Weighted Anderson clusters for the spin-(1, 1, ½, ½) Heisenberg ladder with alternating rungs

Each cell n ∈ ℤ has spins aₙ, bₙ, cₙ and dₙ of lengths 1, 1, ½ and ½ (ħ = 1), and

H = Σₙ [−aₙ·cₙ − bₙ·dₙ − cₙ·aₙ₊₁ − dₙ·bₙ₊₁ + aₙ·bₙ + 0.25 cₙ·dₙ].

Bound the ground-state energy per cell, e, by sharing each coupling among its copies in a finite cluster, equally and then optimally.

Gaps and percentage ranges come from the printed, rounded bounds, and the ranges are rounded outwards (lower ends down, upper ends up).

If the translates of K add up to H, then e is at least K's lowest level. All bounds are verified and rounded outwards. On the consecutive sites b₁, c₁, d₁, a₂, b₂, c₂ (written b₁…c₂), equal shares give

K = −a₂·c₂ − b₁·d₁ − c₁·a₂ − d₁·b₂ + a₂·b₂ + (1/4) c₁·d₁.

The sectors of K begin at −3.676 for total spin ½ (13 multiplets), −3.542 for 3/2 (17), −3.241 for 5/2 (12), −2.484 for 7/2 (5) and −0.9375 for 9/2 (1). So e ≥ −3.676.

On a₁…c₂, equal shares give

K = −(1/2) (a₁·c₁ + a₂·c₂) − b₁·d₁ − c₁·a₂ − d₁·b₂ + (1/2) (a₁·b₁ + a₂·b₂) + (1/4) c₁·d₁.

The lowest sectors of K begin at −3.6481 for total spin ½ (30 multiplets), −3.437 for 3/2 (42), −3.063 for 5/2 (34) and −2.533 for 7/2 (18). So e ≥ −3.649.

The lowest multiplet has ⟨a₁·c₁⟩ = 0.444 and ⟨a₂·c₂⟩ = 0.462; ⟨a₁·b₁⟩ = −1.74 and ⟨a₂·b₂⟩ = −1.64. To first order, moving part of a positive coupling to a copy with a higher mean, or of a negative coupling to a copy with a lower mean, raises the level, though the joint optimum need not follow this for every copy. Optimizing and rounding gives

K = −0.25 a₁·c₁ − 0.75 a₂·c₂ − b₁·d₁ − c₁·a₂ − d₁·b₂ + 0.25 a₁·b₁ + 0.75 a₂·b₂ + 0.25 c₁·d₁.

The lowest sectors of K begin at −3.636 for total spin ½, −3.448 for 3/2, −3.130 for 5/2 and −2.667 for 7/2. So e ≥ −3.636.

Matrix-product states of bond dimension χ give e ≤ −3.408 (χ = 2), −3.512 (χ = 4), −3.533 (χ = 8), −3.540 (χ = 16) and −3.541 (χ = 32 to 48). For 11 of the 20 clusters tried, picked by their results, the table has the lower bound with equal shares, that level's total spin, and the bound with optimized shares. A gap is the distance to −3.541 as a fraction of |e| ≈ 3.541.

cluster | spins | states | equal shares | total spin | gap | optimized | gap | time
c₁…d₂ | 6 | 144 | −3.694 | 0 | 4.3% | −3.694 | 4.3% | 0.02 s
b₁…c₂ | 6 | 216 | −3.676 | ½ | 3.8% | −3.676 | 3.8% | 0.01 s
d₁…a₃ | 6 | 216 | −3.676 | ½ | 3.8% | −3.676 | 3.8% | 0.01 s
a₁…b₂ | 6 | 324 | −3.702 | 0 | 4.5% | −3.702 | 4.5% | 0.01 s
b₁…d₂ | 7 | 432 | −3.634 | 1 | 2.6% | −3.632 | 2.6% | 0.05 s
a₁…d₂ | 8 | 1296 | −3.675 | 0 | 3.8% | −3.630 | 2.5% | 0.07 s
c₁…c₃ | 9 | 2592 | −3.618 | ½ | 2.2% | −3.601 | 1.7% | 0.1 s
a₁…a₃ | 9 | 3888 | −3.637 | 1 | 2.7% | −3.601 | 1.7% | 0.2 s
b₁…c₃ | 10 | 7776 | −3.611 | ½ | 2.0% | −3.596 | 1.6% | 1 s
b₁…d₃ | 11 | 15552 | −3.596 | 1 | 1.6% | −3.582 | 1.2% | 1 s
c₁…a₄ | 11 | 15552 | −3.596 | 1 | 1.6% | −3.582 | 1.2% | 1 s

So −3.582 ≤ e ≤ −3.541. The lower bound comes from the row c₁…a₄, whose shares are listed below. On c₁…c₃ optimizing gains 0.017. With the rest kept equal, reweighting aₙ·cₙ, cₙ·aₙ₊₁ and dₙ·bₙ₊₁ alone recovers 40% of the unrounded gain; aₙ·bₙ alone, 34%; cₙ·dₙ alone, 33% (separate gains need not add up).

On c₁…a₄, the rounded shares below, listed from left to right, prove e ≥ −3.582. At the optimum, some state of the lowest level gives all copies of a term one mean. The means are uncertified.

term | copies' means at equal shares | new shares | common mean at the optimum | trial state
aₙ·cₙ | 0.46, 0.46 | −0.45, −0.55 | 0.459 | 0.450
bₙ·dₙ | 0.45, 0.47 | −0.67, −0.33 | 0.460 | 0.450
cₙ·aₙ₊₁ | 0.47, 0.44, 0.48 | −0.25, −0.55, −0.2 | 0.459 | 0.450
dₙ·bₙ₊₁ | 0.47, 0.45 | −0.22, −0.78 | 0.459 | 0.450
aₙ·bₙ | −1.66, −1.65 | 0.41, 0.59 | −1.649 | −1.646
cₙ·dₙ | −0.45, −0.37, −0.39 | −0.01, 0.2, 0.06 | −0.385 | −0.382

The classical energy is −3.0625, so fluctuations deepen it by 15.6 to 17.0%. Linear spin-wave theory gives −3.4567, above [−3.582, −3.541].

With coupling J on cₙ·dₙ, the cluster a₁…c₂ has these rounded best shares. The upper bounds use χ ≤ 16.

J | equal-share bound | shares of aₙ·cₙ | aₙ·bₙ | e ≥ | e ≤
0.125 | −3.600 | −0.25, −0.75 | 0.25, 0.75 | −3.588 | −3.493
0.375 | −3.699 | −0.25, −0.75 | 0.25, 0.75 | −3.686 | −3.589
0.5 | −3.752 | −0.25, −0.75 | 0.25, 0.75 | −3.739 | −3.641
0.75 | −3.862 | −0.25, −0.75 | 0.25, 0.75 | −3.849 | −3.751